Is there a bond in the 2sσ state of BHe⁶⁺?

An electron in ℝ³ has H = −½Δ − 5/r_A − 2/r_B in atomic units, with A and B fixed R apart. In ξ = (r_A+r_B)/R and η = (r_B−r_A)/R, the level that becomes 2s in the united atom, 2sσ, has axial angular momentum m = 0, one node in ξ and no node in η. With its energy E(R), does W = E + 10/R have a well, or dip under its limit at infinite R?

Bounds are rounded outwards (lower ones down, upper ones up), with distances after "good to" rounded up. The percentage and the limit on t come from the printed numbers, and are rounded down.

At large R, 2sσ becomes A's n = 2 parabolic state with n₁ = 1, n₂ = 0, at −25/8. There W ≈ −25/8 + 8/R + 6/(5R²) − 12/(25R³) (uncertified), which repels at long range through the charges 2 and 4 of the fragments.

With E = −2p²/R², 2r_Ar_B(H−E) is the sum of X = −∂(ξ²−1)∂ + p²(ξ²−1) − 7Rξ on ξ > 1 and Y = −∂(1−η²)∂ + p²(1−η²) − 3Rη on |η| < 1. X's second eigenvalue α and Y's lowest β grow with p and cancel at the level, so 2sσ lies above a trial energy exactly when α + β > 0 there. On Laguerre and Legendre series, X and Y are diagonal plus a sum of squares. Dropping the squares beyond a cut gives exact floors under α and β, and zeroing the coefficients beyond it gives ceilings. At R = 22.5, cuts at N Laguerre and L Legendre terms give:
N | L | W ≥ | W ≤ | above −25/8?
3 | 8 | −3.824 | −2.360 | undecided
3 | 10 | −3.284 | −2.609 | undecided
3 | 12 | −2.932 | −2.720 | yes
3 | 14 | −2.803 | −2.756 | yes
3 | 16 | −2.773 | −2.765 | yes
3 | 18 | −2.768 | −2.766 | yes

By the virial theorem the product RE falls as R grows, with slope −⟨−½Δ⟩. So a floor under E at R keeps W ≥ −25/8 inwards as far as (RE + 10)/(−25/8). From R = 25:
E(25) ≥ −3.21, so RW ≥ 25×(−3.21) + 10 = −70.25, good to 22.5.
E(22.5) ≥ −3.22, so RW ≥ 22.5×(−3.22) + 10 = −62.45, good to 20.
E(20) ≥ −3.23, so RW ≥ 20×(−3.23) + 10 = −54.6, good to 17.5.
E(17.5) ≥ −3.24, so RW ≥ 17.5×(−3.24) + 10 = −46.7, good to 15.
E(15) ≥ −3.26, so RW ≥ 15×(−3.26) + 10 = −38.9, good to 12.5.
E(12.5) ≥ −3.28, so RW ≥ 12.5×(−3.28) + 10 = −31, good to 10.
E(10) ≥ −3.32, so RW ≥ 10×(−3.32) + 10 = −23.2, good to 7.5.
E(7.5) ≥ −3.38, so RW ≥ 7.5×(−3.38) + 10 = −15.35, good to 5.
E(5) ≥ −3.49, so RW ≥ 5×(−3.49) + 10 = −7.45, good to 2.4.
E(2.4) ≥ −3.79, so RW ≥ 2.4×(−3.79) + 10 = 0.904, which isn't negative.
These 10 steps (40 ms) prove W ≥ −25/8 for all R ≤ 25. They exclude neither a well above −25/8 nor one beyond 25. The 8/R alone would allow steps of 8/(25/8) ≈ 2.56; the first is 2.5, and the shortest but the last 2.5.

At R = 22.5, E ≤ −3.2115 lies at least 0.0865 under −25/8, which is at least 19.4% of the repulsion 10/22.5. Multiplying both charges by t and dividing R by t multiplies E by t² and the repulsion by t³, so 2sσ would dip under its limit for t < 0.194.